Boundary terms in a cluster bound for the Hubbard model of poly(2,6-pyridinylene oxide)

An infinite chain of C5H3NO units is modelled by one π orbital on each of the sites A, C, D, E, F (carbon); B (imine nitrogen); G (two-coordinate oxygen). Each cell's bonds, with the far end's cell offset in brackets, are of four types:
  α: A–B, B–C, with t = 2.4
  β: A–F, C–D, with t = 2.4
  γ: D–E, E–F, with t = 2.4
  δ: C–G, G–A(1), with t = 1.8
Coordination numbers are 3 for A and C, and 2 for B, D, E, F and G.

  H = −Σ_bonds t T_ij + Σ_sites [(U/2) q_i² + ε q_i],

with T_ij = Σ_σ (c†_iσ c_jσ + h.c.) and q_i = n_i − Z_i. Here U = 5; ε = 0, Z = 1 on A, C, D, E and F; ε = −1.2, Z = 1 on B; ε = −2, Z = 2 on G. Energies are in eV. There are n = 8/7 electrons per site, or 8 per cell, and e is the ground-state energy per site.

Take the cluster B0 C0 D0 E0 F0 G0, with sites numbered 1 to 6 in that order. Sites are named by position, so B1 is site B of cell 1. Which equalities between the means of equivalent operators raise its lower bound on e most, once the weights of H's own terms are optimized?

Bounds are rounded outwards (lower ones down, upper ones up). Gaps and percentages come from the printed numbers.

Averaging a ground state over the lattice's symmetries keeps its energy and gives equivalent terms equal means. The equivalent sites are A ~ C and D ~ F. So if a cluster operator h has the same total coefficient, for each type of term, as one cell of H − μ Σ q_i, then 7e = ⟨h⟩, which is at least the lowest level λ of h over all sectors of particle number and Sᶻ. Each bound has its own best μ, and a cluster's means refer to a mixture of the lowest states of h with the right density. The cluster has the bonds α 12, β 23, γ 34 45, δ 26. Equal weights give
  h = −4.8(T_12 + T_23) − 2.4(T_34 + T_45) − 3.6 T_26 + 5 q_2² + 2.5(q_1² + q_3² + q_4² + q_5² + q_6²) − 1.2 q_1 − 2 q_6 − μ[(q_1 + q_3 + q_4 + q_5 + q_6) + 2 q_2],
and e ≥ −2.1353 at μ ≈ 0.67. The largest sector has 400 states. Some of the means that should agree are (uncertified)
  q_3² 0.333, q_5² 0.248;
  T_34 0.997, T_45 1.452.
The optimized weights, at μ = −0.02, round to
  h = −4.8 T_12 − 4.8 T_23 − 3.17 T_34 − 1.63 T_45 − 3.6 T_26 + 5 q_2² + 2.5 q_1² + 5.35 q_3² − 0.35 q_5² + 2.5 q_4² + 2.5 q_6² − 1.18 q_1 − 1.98 q_6 + 0.04 q_2 − 0.01 q_3 + 0.05 q_5 + 0.02 q_4.
With 0, 1, 2, … electrons the lowest levels are about 30.04, 16.45, 4.64, −2.67, −7.93, −11.86, −14.631, −14.635, −14.638, −11.65, −7.51, 1.86, 13.92. The proved minimum gives e ≥ −14.6381/7 ≥ −2.0912. A separate certificate, not shown, has less rounded coefficients, and its own minimum over all particle numbers gives −2.0908.

Upper bounds come from trial states. Uncorrelated sites, filled at random so as to minimize just the on-site terms, have energy 0. A Hartree–Fock state with no appreciable local spins and about equal densities on equivalent sites gives e ≤ −1.8109. Matrix-product states of bond dimension 16, 40 and 100 give e ≤ −1.9171, −1.9543 and −1.9553. A gap is the distance from a lower bound to −1.9553, relative to the energy 1.9553 gained over the uncorrelated sites.

If operators O₁ and O₂ are equivalent in the lattice, a multiple of O₁ − O₂ may be added to h, and the best one forces ⟨O₁⟩ = ⟨O₂⟩. We write S_i for the spin at i, P_ij = c†_i↑ c†_i↓ c_j↓ c_j↑ + h.c., X_ij = Σ_σ (c†_iσ c_jσ + h.c.)(n_i,−σ − ½), S_ij = ½ c†_i σ c_j + h.c. (σ being the Pauli matrices) and R_kij = c†_k↑ c†_k↓ (c_i↓ c_j↑ + c_j↓ c_i↑) + h.c. For the five types of operator whose means disagree most, among simple ones on up to three orbitals, imposing just the most violated relation gives
  X_31 − X_51, with mean 0.224: e ≥ −2.0657;
  S_3·S_15 − S_5·S_13, with mean 0.133: e ≥ −2.0664;
  q_5² T_14 − q_3² T_14, with mean 0.130: e ≥ −2.0746;
  q_5 T_13 − q_3 T_15, with mean 0.109: e ≥ −2.0815;
  R_513 − R_315, with mean 0.109: e ≥ −2.0782.
Each step below makes such trials and keeps the best, reoptimizing all coefficients. An arrow is a translation, and ~ another symmetry.
step | O₁ | O₂ | their sites | ⟨O₁⟩, ⟨O₂⟩ before | both after | lower bound | its rise as a share of the starting gap
1 | X_31 | X_51 | D0 B0 ~ F0 B0 | 0.086, −0.138 | 0.034 | −2.0657 | 19%
2 | S_3·S_15 | S_5·S_13 | D0 B0 F0 ~ F0 B0 D0 | 0.006, −0.053 | −0.020 | −2.0611 | 3.4%
3 | S_1·S_3 | S_1·S_5 | B0 D0 ~ B0 F0 | 0.041, 0.021 | 0.033 | −2.0601 | 0.7%
4 | R_513 | R_315 | F0 B0 D0 ~ D0 B0 F0 | 0.023, −0.001 | 0.008 | −2.0596 | 0.4%
5 | T_13 | T_15 | B0 D0 ~ B0 F0 | 0.023, −0.011 | 0.011 | −2.0592 | 0.3%
6 | P_15 | P_13 | B0 F0 ~ B0 D0 | −0.005, −0.016 | −0.012 | −2.0588 | 0.3%
7 | S_4·S_5 | S_3·S_4 | E0 F0 ~ D0 E0 | −0.239, −0.249 | −0.245 | −2.0586 | 0.1%
8 | q_5 T_13 | q_3 T_15 | F0 B0 D0 ~ D0 B0 F0 | 0.016, 0.003 | 0.008 | −2.0584 | 0.1%
9 | q_1 q_5 | q_1 q_3 | B0 F0 ~ B0 D0 | −0.004, −0.014 | −0.010 | −2.0583 | 0.1%

Optimizing the weights of H's terms imposes 3 relations and gives −2.0908. Whole families, with Y_ij = Σ_σ (c†_iσ c_jσ + h.c.)(n_i,−σ − n_j,−σ)², add to that:
family | more relations | lower bound | share of that gap closed
+ X_ij | 5 | −2.0639 | 20%
+ S_k·S_ij | 5 | −2.0653 | 19%
+ q_k² T_ij | 5 | −2.0724 | 14%
+ R_kij | 5 | −2.0772 | 10%
+ q_k T_ij | 5 | −2.0784 | 9.2%
+ q_k² S_i·S_j | 5 | −2.0791 | 8.6%
+ P_ij | 2 | −2.0852 | 4.1%
+ q_i q_j | 2 | −2.0856 | 3.8%
+ S_i·S_j | 2 | −2.0860 | 3.5%
+ q_i² q_j² | 2 | −2.0874 | 2.5%
+ Y_ij | 2 | −2.0878 | 2.2%
+ q_k S_i·S_j | 5 | −2.0881 | 2.0%
+ q_i q_j² | 5 | −2.0894 | 1.0%
+ T_ij | 1 | −2.0900 | 0.6%
+ the families on up to two orbitals together | 21 | −2.0596 | 23%
+ the families on up to three orbitals together | 52 | −2.0577 | 24%
The first eight families' largest mismatches at the optimized weights are X_31 0.086 against X_51 −0.138; S_3·S_15 0.040 against S_5·S_13 −0.093; q_5² T_14 −0.099 against q_3² T_14 −0.229; R_513 0.082 against R_315 −0.027; q_5 T_13 0.082 against q_3 T_15 −0.027; q_1² S_4·S_5 −0.072 against q_1² S_3·S_4 −0.107; P_45 0.180 against P_34 0.140; q_3 q_4 −0.140 against q_4 q_5 −0.181.
The family q_k q_i q_j, with one relation, gains next to nothing alone and has no row. The last row took 2 s from a warm start, and the nine chosen relations reach 98% of its gain over their starting point.

The gap 0.1024 of the best bound splits among the terms of H by the difference of their uncertified means:
term | coefficient per site | mean in the bound | in the best trial state | part of the gap
q_i² on A and C | 5/7 | 0.3905 | 0.3720 | −0.013
q_i² on B | 5/14 | 0.3937 | 0.3803 | −0.005
q_i on B | −6/35 | 0.1961 | 0.1499 | 0.008
q_i² on D and F | 5/7 | 0.3511 | 0.3581 | 0.005
T_ij on α bonds | −24/35 | 1.4587 | 1.2235 | 0.161
T_ij on β bonds | −24/35 | 1.0262 | 1.2245 | −0.136
T_ij on γ bonds | −24/35 | 1.2518 | 1.2607 | −0.006
T_ij on δ bonds | −18/35 | 0.6382 | 0.4663 | 0.088
Three smaller terms, not listed, make up −0.0002.

Result: −2.0577 ≤ e ≤ −1.9553 eV, a gap of 5.2%. The lower bound comes from adding the families on up to three orbitals together, by a separate certificate that is not shown. The best mean-field energy found, −1.8109, is too high by 0.1444 to 0.2468.